Lower bounds from spin-reflection positivity for an acyclic C₁₀H₁₂ non-Kekulé diradical in the Pariser–Parr–Pople model

The molecule is C₁₀H₁₂, with the SMILES [CH2]C(=C)C([CH2])=C(C=C)C=C. Its 10 carbons, numbered in that order, have one π orbital each, and the nine bonds are 1–2–3, 4–5, 6–7–8, 9–10, 2–4, 4–6 and 6–9. The Hamiltonian is H = −t Σ hᵢⱼ + U Σ nᵢ↑nᵢ↓ + Σ Vᵢⱼ(nᵢ − 1)(nⱼ − 1), where hᵢⱼ = Σσ (c†ᵢσ cⱼσ + h.c.) hops along a bond. Here t = 2.4 eV and U = 11.13 eV. The geometry is idealized as flat, with bonds of 1.4 Å and 120° angles; 1–2–4–5, 2–4–6–7, 4–6–7–8 and 4–6–9–10 are trans. The last sum has each pair of atoms once. At r Å apart, Vᵢⱼ is the Mataga–Nishimoto form U/(1 + Ur/14.4) rounded to 0.01 eV, which at the shortest distances gives 5.35 eV at 1.40 Å, 3.87 eV at 2.425 Å and 3.52 eV at 2.80 Å.

E(M) is the lowest energy of this finite lattice model with 10 π electrons and Sᶻ = M, that is, with total spin at least M. We certify these energies and the spin gap.

Bounds are rounded outwards (lower ones down, upper ones up), unless marked ≈. Differences and percentages come from the printed numbers, and errors marked < are rounded up.

Atoms 1, 3, 4, 7 and 9 form one sublattice, against five in the other, and we start from half the difference, M = 0. Exchange particles and holes for the down spins, with a sign on one sublattice. A state becomes a 252×252 matrix W, indexed by the occupations a of five up electrons and b of five down holes. H acts as L(W) = TW + WT + D∘W, where T is the spinless hopping, ∘ multiplies entries, and D(a, b) = ½Σᵢⱼ Vᵢⱼ(aᵢ − bᵢ)(aⱼ − bⱼ) with Vᵢᵢ = 11.13 eV. Moving one electron from atom 1 to 2 costs D = 11.13 − 5.35 = 5.78 eV. The matrix V has no eigenvalue below 4.54 eV, so the cross term −a·Vb is minus a Gram matrix.

Replacing a Hermitian W by |W| can't raise that term and changes no other, so some lowest state has W₀ ⪰ 0 (Lieb). If W ≻ 0 and L(W) ⪰ eW, then E(0) tr(W₀W) = tr(W₀L(W)) ≥ e tr(W₀W). This matrix form of Barta's bound needs only 252×252 factorizations for 63,504 amplitudes. The Hückel levels are ±5.266, ±3.817, ±2.400, ±1.945 and 0 (twice) eV. W = 1 has L(W) = 2T, so the lowest five give e ≈ 2×(−13.428) = −26.856 eV. The best determinant found gives −14.36423 eV and a converged Lanczos vector −16.12877 eV. Errors below are measured from the latter, as shares of the correlation energy between the two, 1.76454 eV.

The matrix exp(−βT) is a projected spin-density-wave state, and multiplying its entries by exp(−gD), a Jastrow factor, keeps it positive (β and g are in 1/eV). With tr W² = 1 and δ = 10⁻⁷ added to the diagonal, the largest e and the Rayleigh quotient bracket E(0) (a dash is below −100):

β | g = 0 | g = 0.02 | g = 0.05 | g = 0.07 | g = 0.1
0.15 | [−19.4, −11.9] | [−19.9, −11.1] | [−20.7, −10.0] | [−21.2, −9.2] | [−21.9, −8.1]
0.3 | [−57, −14.8] | [−22.6, −14.7] | [−17.9, −14.3] | [−18.4, −13.7] | [−19.2, −12.7]
0.4 | [–, −14.9] | [−48, −15.28] | [−17.6, −15.33] | [−17.4, −15.0] | [−18.3, −14.2]
0.7 | [–, −13.9] | [–, −14.8] | [−34, −15.70] | [−21.6, −15.90] | [−18.0, −15.72]
1.5 | [–, −12.8] | [–, −13.9] | [−57, −15.18] | [−39, −15.62] | [−31, −15.78]
3 | [–, −12.6] | [–, −13.7] | [−92, −15.0] | [−93, −15.51] | [−95, −15.72]

The best lower bound here, at β = 0.4 and g = 0.07, errs by 72%, and the best upper bound, at β = 0.7 and g = 0.07, by 13%. Lanczos vectors grown from W = 1 needn't be positive, so δ is tuned for their lower bounds.

steps | least eigenvalue of W | δ | E(0) ≥ | error | E(0) ≤ | error
4 | −0.03 | 0.1 | −19.81 | 209% | −13.933 | 124%
8 | −0.007 | 0.1 | −18.28 | 122% | −15.954 | 9.9%
12 | −0.004 | 0.03 | −19.22 | 175% | −16.117 | 0.67%
16 | −10⁻⁴ | 0.003 | −16.90 | 44% | −16.12813 | 0.036%
24 | 5×10⁻⁶ | 10⁻⁴ | −16.159 | 1.7% | −16.12877 | <0.0006%

After 84 Lanczos steps, W's eigenvalues begin 0.612, 0.606, 0.183, 0.180 and 0.152. With δ = 10⁻⁹ it proves −16.12878 ≤ E(0) ≤ −16.12877 eV, in 0.5 s. Other sectors go the same way.

M | size of W | free electrons | E(M) ≥ | E(M) ≤ | E(M) − E(M − 1)
0 | 252 | −26.856 | −16.1288 | −16.1287 | –
1 | 210 | −26.856 | −16.0364 | −16.0363 | [0.0923, 0.0925]
2 | 120 | −22.966 | −13.7621 | −13.7620 | [2.2742, 2.2744]
3 | 45 | −18.166 | −10.9522 | −10.9521 | [2.8098, 2.8100]
4 | 10 | −10.532 | −6.2901 | −6.2900 | [4.6620, 4.6622]
5 | 1 | 0.000 | 0.0000 | 0.0000 | [6.2900, 6.2901]

So the ground state is a singlet, and the lowest state of higher spin is 0.0923 to 0.0925 eV above it, against 0.000 eV for free electrons.